Bounds on the spin states of a square-planar d³ complex

The cluster has seven orbitals and seven electrons, with model parameters in eV:
- ion A: orbitals xz, yz, xy, z² and x²−y² at ε = −2.8, with x²−y² raised by 2; U = 4, J = 0.8
- ligand L: orbitals z² and x²−y² at ε = 0; no interaction
Each atom has Σ εᵢnᵢ + U Σ nᵢ↑nᵢ↓, plus Kanamori's (U − 5J/2)nᵢnⱼ − 2J Sᵢ·Sⱼ + J(c†ᵢ↑c†ᵢ↓cⱼ↓cⱼ↑ + h.c.) for each pair of its orbitals. The hopping −t Σσ (c†ᵢσ cⱼσ + h.c.) has t = 1 for A(z²)–L(z²); t = 1.7 for A(x²−y²)–L(x²−y²). Ligand orbitals are named after the d orbitals whose symmetry they share.

E(S) is this finite model's lowest energy with total spin S, measured from −3.6 eV, the rounded minimum without hopping. Which spin is lowest, and how much of the Hilbert space does a proof need?

Bounds are rounded outwards (lower ones down, upper ones up, after a tiny safety margin that can shift even round values). Differences and percentages come from the printed numbers.

Write n(s) for an atom with n electrons and spin s. The atomic multiplets used below are
- A: 3(3/2) at −3.6; 3(1/2) at −1.2 and 0.567; 4(2) at −1.6 and 0.4; 4(1) at 1.6, 2.840 and 3.6; 4(0) at 3.2 and 5.2; 5(5/2) at 4; 5(3/2) at 8
- L: 0 for any filling

Sort the states of spin S into classes by the multiplet on each atom. If a state's parts have lengths xₖ, then ⟨H⟩ ≥ Σ fₖxₖ² − 2Σ τₖₗxₖxₗ, where fₖ is class k's atomic energy and τₖₗ, for l < k, is the norm of the hopping between two classes. So this comparison matrix's lowest eigenvalue bounds E(S) from below. H also conserves the parity of the electron count in each of {A(z²), L(z²)}, {A(x²−y²), L(x²−y²)}, A(xz), A(yz) and A(xy), so each parity sector can have its own matrix, and E(S) is at least the least of their bounds. Numerically a lowest state lies in (even, even, odd, even, even) for S = 1/2 and (even, even, odd, odd, odd) for S = 3/2 and 5/2. There the matrix has 36 classes for S = 1/2, 16 classes for S = 3/2 and seven classes for S = 5/2, of which the table lists the main ones.

class | A L | f | τ to earlier rows, S = 1/2 | τ to earlier rows, S = 3/2 | τ to earlier rows, S = 5/2 | x² at the bound, S = 3/2 | true weight
1 | 3(3/2) 4(0) | 0 | no such state | – | no such state | 0.669 | 0.700
2 | 4(2) 3(1/2) | 2 | no such state | 1.12 to 1 | – | 0.137 | 0.126
3 | 3(1/2) 4(0) | 2.4 | – | no such state | no such state | – | –
4 | 4(2) 3(1/2) | 4 | no such state | 1.90 to 1 | – | 0.112 | 0.109
5 | 3(1/2) 4(0) | 4.167 | – | no such state | no such state | – | –
6 | 4(1) 3(1/2) | 5.2 | 1.22 to 3 | 0.866 to 1 | no such state | 0.021 | 0.016
7 | 4(1) 3(1/2) | 6.44 | 0.674 to 3, 1.02 to 5 | no such state | no such state | – | –
8 | 4(0) 3(1/2) | 6.8 | 0.707 to 3 | no such state | no such state | – | –
9 | 4(1) 3(1/2) | 7.2 | 2.08 to 3 | 1.47 to 1 | no such state | 0.027 | 0.025
10 | 5(5/2) 2(0) | 7.6 | no such state | no such state | 1.20 to 2, 0.707 to 4 | – | –
11 | 5(5/2) 2(1) | 7.6 | no such state | 1.86 to 2, 1.10 to 4 | 1.42 to 2, 0.837 to 4 | 0.014 | 0.013
12 | 4(0) 3(1/2) | 8.8 | 1.20 to 3 | no such state | no such state | – | –
13 | 5(3/2) 2(0) | 11.6 | no such state | 1.20 to 2, 0.707 to 4, 1.20 to 6, 0.707 to 9 | no such state | 0.006 | 0.003
14 | 5(3/2) 2(1) | 11.6 | 1.96 to 6, 1.15 to 9 | 0.931 to 2, 0.548 to 4, 1.55 to 6, 0.913 to 9 | 1.52 to 2, 0.894 to 4 | 0.005 | 0.002
the rest | … | … | … | … | … | 0.009 | 0.006

With their entries unrounded, the whole matrices' lowest eigenvalues are at least 0.619, −1.730 and 1.116. Next, keep all states below a cut in f. Alone they give an upper bound. Keeping their coupling to the rest, whose own block is replaced by floors from its comparison matrix, gives a lower bound. For S = 3/2 the cuts keep 4, 12, 38, 99 and 261 of 392 states. The last row is a verified diagonalization, and the others took 3.6 s in all.

method | E(1/2) | E(3/2) | E(5/2)
classes by charge alone | ≥ 0.300 | ≥ −2.410 | ≥ 1.067
classes by multiplet | ≥ 0.083 | ≥ −2.083 | ≥ 0.724
classes by multiplet and parity | ≥ 0.619 | ≥ −1.730 | ≥ 1.116
cut at 1 eV | ≥ 0.619 | [−1.730, 0.001] | ≥ 1.116
cut at 3 eV | [0.619, 2.401] | [−1.730, −0.499] | [1.116, 2.001]
cut at 6 eV | [0.619, 1.940] | [−1.730, −1.201] | [1.116, 2.001]
cut at 10 eV | [0.777, 1.059] | [−1.667, −1.496] | [1.199, 1.437]
cut at 16 eV | [0.856, 0.910] | [−1.637, −1.623] | [1.203, 1.233]
all states | [0.8585, 0.8586] | [−1.6347, −1.6346] | [1.2035, 1.2036]

For S = 3/2 the multiplet bound in the sector shown misses the last row's upper end by 0.0954 eV, or 5.8% of |E(3/2)|, which measures the gain from hopping. Making the true state's couplings between classes all negative changes nothing, so the slack comes from its parts not attaining the norms and floors. Finer classes needn't help: for S = 1/2 and 5/2, splitting the charge classes by multiplet lowers the bound. The ground state is a quartet, as the same diagonalization puts the spins not shown at or above 7.59 eV, and the doublet is 2493.1 to 2493.3 meV higher. Given its upper bound, the rows down to classes by charge alone already exclude the other spins shown.

With every hopping scaled, the bound by multiplet and parity and a numerical eigenvector give these brackets.

factor | E(1/2) | E(3/2) | E(5/2) | width/|E(3/2)|
0.25 | [2.2803, 2.2902] | [−0.12197, −0.12125] | [1.94599, 1.94654] | 0.59%
0.5 | [1.929, 1.975] | [−0.4734, −0.4638] | [1.7816, 1.7895] | 2.1%
1.5 | [−1.324, −0.695] | [−3.514, −3.220] | [0.064, 0.336] | 9.1%
2 | [−3.709, −2.524] | [−5.652, −5.063] | [−1.252, −0.728] | 12%